Two-electron density-matrix bounds for HMgBeH with Mg–Be at 3.6 Å, (6e, 10o)

The model geometry is linear, with these bond lengths in Å: Mg–Be 2.50; Be–H1 1.35; Mg–H2 1.72. From there Mg–Be is set to 3.6 Å, the pieces moving rigidly. H is the Coulomb Hamiltonian of 6 electrons in the 10 natural orbitals of a ¹A₁ CASSCF/def2-SVP solution, with 6 inner orbitals (4 a₁, 1 b₁, 1 b₂) kept full. This finite model is defined by its integrals in double precision, and its lower bounds say nothing about the continuum.

Orbitals (C2v labels; main atomic weights; outer means beyond the valence shells):
1 (a₁): σ(Be–H1); H1 1s 67%, Be 2s 22%
2 (a₁): σ(Mg–H2); H2 1s 64%, Mg 3s 28%
3 (a₁): σ(Mg–Be); Be 2s 35%, Mg 3s 25%, Mg 3p 15%
4 (a₁): σ*(Mg–Be); Mg 3s 36%, Be 2s 28%, Be 2p 13%
5 (a₁): σ*(Mg–H2); Mg 3p 70%, H2 1s 16%
6 (b₁), 7 (b₂): π(Mg–Be); Be 2p 64%, Mg 3p 23%, non-valence 13%
8 (a₁): σ*(Be–H1); Be 2p 65%, H1 1s 21%
9 (b₁), 10 (b₂): outer H1 pπ

The determinant Φ with occupations |2220000000⟩ lies at −215.2226 hartree. E is H's lowest singlet eigenvalue, in millihartree (mEh) from there, and −E will be called the correlation energy. How closely does each positivity condition bound E, and what does it forbid?

Energy bounds are rounded outwards (lower ones down, upper ones up). The gaps and percentages that follow come from the printed numbers, and are rounded down where marked ≥.

⟨H⟩ is linear in the one- and two-electron density matrices (the moments), so its minimum under conditions that every state obeys is a lower bound, here certified in interval arithmetic. The minimizing moments are called the optimum. With annihilators a, occupations n = a†a and their total N, ⟨B†B⟩ ≥ 0 for any linear combination B of monomials aa (D), a†a† (Q) or a†a (G). For aaa (T1) or a†aa (T2), the three-electron terms cancel in ⟨B†B + BB†⟩ ≥ 0. The moments are spin-invariant, and obey the sum rules ⟨X(N − 6)⟩ = ⟨XS_z⟩ = 0 for X = 1 or a†a. So the 6 electrons form 6 singlet and 9 triplet pairs, and the 14 holes 28 and 63. The 890 distinct moments fill blocks of these sizes.
operators | A₁ | A₂ | B₁ | B₂
D, Q, spin 0 | 27 | 4 | 12 | 12
D, Q, spin 1 | 17 | 4 | 12 | 12
G, spin 0 | 44 | 8 | 24 | 24
G, spin 1 | 44 | 8 | 24 | 24
T1, spin 1/2 | 118 | 48 | 82 | 82
T1, spin 3/2 | 32 | 24 | 32 | 32
T2, spin 1/2 | 360 | 144 | 248 | 248
T2, spin 3/2 | 150 | 72 | 114 | 114

H couples Φ by V = 78 mEh to a function with occupations |2202000000⟩ that lies Δ = 294 above it, so those two alone reach about Δ/2 − √(V² + Δ²/4) = −19. Full CI (1,378 ¹A₁ functions) gives a state Ψ with the leading weights |2220000000⟩ 0.899, |2202000000⟩ 0.051, |2200020000⟩ 0.0077, |2200002000⟩ 0.0077, |2020200000⟩ 0.0063, |0220000200⟩ 0.0052 and occupations 1.972, 1.968, 1.853, 0.119, 0.026, 0.019, 0.019, 0.016, 0.003, 0.003. Ψ proves E ≤ −67.2641 and is numerically exact, so a lower bound's gap to that is its own slack. Among cheaper upper bounds, CISD (97 functions) gives −63.5, CISDT (360 functions) gives −63.8 and CISDTQ (858 functions) gives −67.220.

In the ladder, Pauli caps each spin orbital at one electron. An eigenvalue is the least value of a condition's mean square over B with coefficients of norm 1, and the last column has those below −10⁻⁵ of the next two conditions, at each optimum.
conditions | E ≥ | gap | gap over −E | seconds | eigenvalues
D | −2367 | 2299.7359 | 3419% | 0.6 | Q −2.0, G −6.0
D+Pauli | −1501 | 1433.7359 | 2132% | 0.7 | Q −1.0, G −3.2
DQ | −175.8 | 108.5359 | 161% | 1 | G −1.2, T1 −0.35
DG | −71.09 | 3.8259 | 5.7% | 1.6 | Q −0.021, T1 −0.021
DQG | −70.16 | 2.8959 | 4.3% | 1.7 | T1 −0.0056, T2 −0.011
DQG+T1 | −69.36 | 2.0959 | 3.1% | 2.9 | T2 −0.0055
DQG+T2 | −67.3196 | 0.0555 | 0.083% | 18 | T1 −0.00002
DQG+T1+T2 | −67.3182 | 0.0541 | 0.080% | 22 | –

D alone lets orbital 1 [σ(Be–H1)] hold 2.93 electrons, and Pauli closes 38% of the D gap.

The D+Pauli optimum violates Q, for example on orbital 1 [σ(Be–H1)]. For B = a†₁↑a†₁↓, B†B = (1−n₁↑)(1−n₁↓) = 1 − n₁↑ − n₁↓ + n₁↑n₁↓ has the mean 0.012 in Ψ, but −0.828 in that optimum. In all, Q closes 92% of the D+Pauli gap. Imposing this inequality alone gives E ≥ −1291, or 16% of the gain from Q.

The DQ optimum violates G, for example on orbitals 1 [σ(Be–H1)], 3 [σ(Mg–Be)] and 4 [σ*(Mg–Be)]. Take B₁ = a†₁↑a₄↑ and B₂ = a†₁↑a₃↑.
rounded mean of | Ψ | DQ
B₁†B₁ = (1−n₁↑)n₄↑ = n₄↑ − n₁↑n₄↑ | 0.002 | 0.011
B₂†B₂ = (1−n₁↑)n₃↑ = n₃↑ − n₁↑n₃↑ | 0.013 | −0.053
B₁†B₂ = (1 − n₁↑)a†₄↑a₃↑ | 0.000 | −0.212
The last column's −0.053 for B₂ is already impossible, and the cross term makes it worse. For B = B₁ + B₂, ⟨B†B⟩ = 0.011 − 0.053 − 2×0.212 = −0.466, against 0.015 in Ψ. In all, G closes 97% of the DQ gap. Imposing this 2×2 block alone gives E ≥ −172.0, or 3.6% of the gain from G. All of G on these 3 orbitals gives E ≥ −164.0, or 11% of that gain.

The DG optimum violates Q, for example on orbitals 2 [σ(Mg–H2)], 3 [σ(Mg–Be)], 4 [σ*(Mg–Be)] and 5 [σ*(Mg–H2)]. Take B₁ = a†₅↑a†₅↓, B₂ = a†₄↑a†₄↓, B₃ = a†₃↑a†₃↓ and B₄ = a†₂↑a†₂↓.
rounded mean of | Ψ | DG
B₁†B₁ = (1−n₅↑)(1−n₅↓) = 1 − n₅↑ − n₅↓ + n₅↑n₅↓ | 0.9822 | 0.9833
B₂†B₂ = (1−n₄↑)(1−n₄↓) = 1 − n₄↑ − n₄↓ + n₄↑n₄↓ | 0.9345 | 0.9309
B₃†B₃ = (1−n₃↑)(1−n₃↓) = 1 − n₃↑ − n₃↓ + n₃↑n₃↓ | 0.0708 | 0.0688
B₄†B₄ = (1−n₂↑)(1−n₂↓) = 1 − n₂↑ − n₂↓ + n₂↑n₂↓ | 0.0134 | 0.0112
B₁†B₂ = a₅↓a₅↑a†₄↑a†₄↓ = a†₄↑a†₄↓a₅↓a₅↑ | 0.0051 | 0.0087
B₁†B₃ = a₅↓a₅↑a†₃↑a†₃↓ = a†₃↑a†₃↓a₅↓a₅↑ | −0.0106 | −0.0161
B₁†B₄ = a₅↓a₅↑a†₂↑a†₂↓ = a†₂↑a†₂↓a₅↓a₅↑ | −0.0831 | −0.0888
B₂†B₃ = a₄↓a₄↑a†₃↑a†₃↓ = a†₃↑a†₃↓a₄↓a₄↑ | −0.2187 | −0.2226
B₂†B₄ = a₄↓a₄↑a†₂↑a†₂↓ = a†₂↑a†₂↓a₄↓a₄↑ | −0.0328 | −0.0513
B₃†B₄ = a₃↓a₃↑a†₂↑a†₂↓ = a†₂↑a†₂↓a₃↓a₃↑ | 0.0061 | −0.0008
For B = B₁ + B₂ + 4B₃ + 7B₄, the last column gives ⟨B†B⟩ = 0.9833 + 0.9309 + 16×0.0688 + 49×0.0112 + 2×0.0087 − 8×0.0161 − 14×0.0888 − 8×0.2226 − 14×0.0513 − 56×0.0008 = −0.3346, against 0.6009 in Ψ. In all, Q closes 24% of the DG gap. Imposing this 4×4 block alone gives E ≥ −71.06, or 3.2% of the gain from Q. All of Q on these 4 orbitals gives E ≥ −70.82, or 29% of that gain.

The DQG optimum violates T1, for example on orbitals 1 [σ(Be–H1)], 2 [σ(Mg–H2)], 4 [σ*(Mg–Be)] and 5 [σ*(Mg–H2)]. Take B₁ = a₅↑a₄↑a₁↑ and B₂ = a₅↑a₄↑a₂↑ (braces are anticommutators).
rounded mean of | Ψ | DQG
{B₁†, B₁} = n₁↑n₄↑n₅↑ + (1−n₁↑)(1−n₄↑)(1−n₅↑) = 1 − n₁↑ − n₄↑ − n₅↑ + n₁↑n₄↑ + n₁↑n₅↑ + n₄↑n₅↑ | 0.0117 | 0.0076
{B₂†, B₂} = n₂↑n₄↑n₅↑ + (1−n₂↑)(1−n₄↑)(1−n₅↑) | 0.0009 | −0.0001
{B₁†, B₂} = [n₄↑n₅↑ − (1−n₄↑)(1−n₅↑)]a†₁↑a₂↑ = −(1 − n₄↑ − n₅↑)a†₁↑a₂↑ | 0.0024 | 0.0032
The last column's −0.0001 for B₂ is already impossible, and the cross term makes it worse. For B = B₁ − 2B₂, ⟨B†B + BB†⟩ = 0.0076 − 4×0.0001 − 4×0.0032 = −0.0056, against 0.0057 in Ψ. In all, T1 closes 28% of the DQG gap. Imposing this 2×2 block alone gives E ≥ −70.12, or 5.0% of the gain from T1. All of T1 on these 4 orbitals gives E ≥ −70.11, or 6.3% of that gain.

The DQG optimum violates T2, for example on orbitals 1 [σ(Be–H1)], 2 [σ(Mg–H2)] and 3 [σ(Mg–Be)]. Take B₁ = a†₂↓a₃↑a₁↑ and B₂ = a†₁↓a₃↑a₁↑.
rounded mean of | Ψ | DQG
{B₁†, B₁} = n₁↑(1−n₂↓)n₃↑ + (1−n₁↑)n₂↓(1−n₃↑) = n₂↓ − n₁↑n₂↓ + n₁↑n₃↑ − n₂↓n₃↑ | 0.0135 | 0.0106
{B₂†, B₂} = n₁↑(1−n₁↓)n₃↑ + (1−n₁↑)n₁↓(1−n₃↑) | 0.0012 | −0.0004
{B₁†, B₂} = −[n₁↑n₃↑ − (1−n₁↑)(1−n₃↑)]a†₁↓a₂↓ = (1 − n₁↑ − n₃↑)a†₁↓a₂↓ | −0.0022 | −0.0047
The last column's −0.0004 for B₂ is already impossible, and the cross term makes it worse. For B = B₁ + 2B₂, ⟨B†B + BB†⟩ = 0.0106 − 4×0.0004 − 4×0.0047 = −0.0098, against 0.0095 in Ψ. In all, T2 closes 98% of the DQG gap. Imposing this 2×2 block alone gives E ≥ −70.13, or 1.1% of the gain from T2. All of T2 on these 3 orbitals gives E ≥ −70.04, or 4.2% of that gain.

T2 closes 97% of the DQG+T1 gap. Its eigenvalue −0.0055 at that optimum belongs to B = 0.35 a†₁↓a₄↓a₁↑ − 0.30 n₃↓a₃↑ − 0.26 a†₁↓a₃↓a₃↑ − 0.20 n₁↑a₄↑ + 0.19 n₁↓a₁↑ + …

The optima's moments, here and above, are uncertified. In this selection, n with no arrow counts both spins, and S is an orbital's spin.
rounded mean of | Ψ | DQG+T1+T2 | DQG+T1 | DQG | DQ
n₁ | 1.972 | 1.972 | 1.971 | 1.970 | 1.556
n₂ | 1.968 | 1.968 | 1.966 | 1.965 | 1.297
n₃ | 1.853 | 1.852 | 1.844 | 1.841 | 1.234
n₄ | 0.119 | 0.120 | 0.123 | 0.124 | 0.429
n₅ | 0.026 | 0.026 | 0.027 | 0.027 | 0.548
n₆, n₇ | 0.019 | 0.020 | 0.023 | 0.024 | 0.399
n₈ | 0.016 | 0.016 | 0.017 | 0.018 | 0.083
n₉, n₁₀ | 0.003 | 0.003 | 0.004 | 0.003 | 0.027
a†₄↑a†₄↓a₃↓a₃↑ | −0.219 | −0.219 | −0.221 | −0.223 | −0.087
a†₆↑a†₆↓a₃↓a₃↑ | −0.086 | −0.086 | −0.086 | −0.088 | −0.118
a†₅↑a†₅↓a₂↓a₂↑ | −0.083 | −0.083 | −0.084 | −0.086 | −0.028
S₄·S₅ | −0.006 | −0.006 | −0.006 | −0.006 | −0.067

So −67.3182 ≤ E ≤ −67.2641. CISD provably holds at least 63.5/70.16 ≥ 90.5% of the correlation energy by DQG, and 63.5/67.3182 ≥ 94.3% by DQG+T1+T2.